Seven quantum particles joined as a network of 7 bonds: bounds from springs

Seven distinguishable particles of mass 1 move in the three-dimensional continuum at zero total momentum. They are bonded along 12, 13, 16, 25, 34, 46, 47, and H = Σpᵢ²/2mᵢ + Σ_bonds v(r), with ħ = 1. Bound the ground-state energy E for v = ln r and v = r⁶.

Bounds are rounded outwards (lower ones down, upper ones up), and the constants in their formulas in the safe direction. Percentages come from the printed numbers.

If the kinetic energy is at least Σap², with each p conjugate to its bond, then E is at least the sum of the lowest levels e(a) of ap² + v. The naive split divides each particle's 1/2m equally among its bonds. Any springs kr²/2 on the bonds give a split that wastes nothing: if their ground state has ⟨r²⟩ = (3/2)D on a bond, then a = kD²/2 and p = Σₗ⟨rₗ·r⟩pₗ/⟨r²⟩ (optimized Hall–Post). In the tables D, a and e are rounded down in turn, and sums count each bond of a row. For k = 1 the normal modes' z = ω² solve (z − 1)(z − 2)(z⁴ − 11z³ + 40z² − 52z + 14) = 0, and are 0.359, 1, 2, 2.28, 3.59, 4.78, so Σω = ΣD ≈ 8.60.
bonds | naive a | D | a
12 | 1/6 + 1/4 = 5/12 | 1.25635 | 0.78920
13, 16 | 1/6 + 1/4 = 5/12 | 1.16374 | 0.67714
25 | 1/4 + 1/2 = 3/4 | 1.35538 | 0.91852
34, 46 | 1/4 + 1/6 = 5/12 | 1.16793 | 0.68203
47 | 1/6 + 1/2 = 2/3 | 1.32670 | 0.88006

For v = ln r, scaling gives e(a) ≥ 1.04433 + (ln a)/2. The best springs obey k ∝ 1/D, solved by iteration (0.06 s) and rounded.
bond | naive e | e at k = 1 | tuned k | D | a | e
12 | 0.6065 | 0.92596 | 0.87 | 1.34466 | 0.78652 | 0.92426
13 (×2) | 0.6065 | 0.84939 | 1 | 1.16845 | 0.68263 | 0.85342
25 | 0.9004 | 1.00183 | 0.75 | 1.55848 | 0.91082 | 0.99762
34 (×2) | 0.6065 | 0.85298 | 0.99 | 1.17744 | 0.68625 | 0.85607
47 | 0.8415 | 0.98044 | 0.79 | 1.48162 | 0.86710 | 0.97302
Summing over bonds gives E ≥ 4.7744 (naive), 6.31297 (k = 1) and 6.31388 (tuned k). Parabolas α + 0.326 kr²/2 that touch v lie above it, so envelope theory gives Σα + (3/2)Σω ≤ 0.7644 + 12.2662 × √0.326, and E ≤ 7.7680. A Gaussian with variances sD has ⟨H⟩ ≤ 3.0666/s + 3.5 ln s + 3.4393, so E ≤ 6.4767 at s = 0.876. Write it as exp(−ρ²/4s). Any function of this hyperradius ρ sees at most −0.68147∇² + 7 ln ρ − 6.4789 in 18 dimensions, the operator that reproduces those terms, so E ≤ 6.4445.
Thus 6.31388 ≤ E ≤ 6.4445. Relative to ⟨T⟩ = 3.5, the three splits fall short by 48%, 3.8% and 3.7%, and the envelope misses by 38%. Tuning the springs closes under 1% of the gap left at k = 1.

For v = r⁶, scaling gives e(a) ≥ 4.33859 a^(3/4). The best springs obey k ∝ D², solved by iteration (0.05 s) and rounded.
bond | naive e | e at k = 1 | tuned k | D | a | e
12 | 2.250 | 3.6327 | 0.93 | 1.30490 | 0.79178 | 3.6416
13 (×2) | 2.250 | 3.2386 | 0.85 | 1.25831 | 0.67292 | 3.2234
25 | 3.496 | 4.0706 | 1 | 1.35810 | 0.92221 | 4.0829
34 (×2) | 2.250 | 3.2561 | 0.86 | 1.25762 | 0.68009 | 3.2491
47 | 3.200 | 3.9421 | 0.98 | 1.34570 | 0.88734 | 3.9665
Summing over bonds gives E ≥ 17.946 (naive), 24.6348 (k = 1) and 24.6360 (tuned k). Parabolas α + 4.99 kr²/2 that touch v lie below it, so envelope theory gives Σα + (3/2)Σω ≥ −9.146 + 12.289 × √4.99, and E ≥ 18.305. A Gaussian with variances sD has ⟨H⟩ ≤ 3.0723/s + 1588.4 s³, so E ≤ 25.708 at s = 0.159. Functions of its hyperradius see at most −0.68274∇² + 0.20056 ρ⁶ in 18 dimensions, so E ≤ 25.397.
Thus 24.6360 ≤ E ≤ 25.397. Relative to the best upper bound, the three splits fall short by 29%, 3.0% and 3.0%, and the envelope misses by 28%. Tuning the springs closes under 1% of the gap left at k = 1.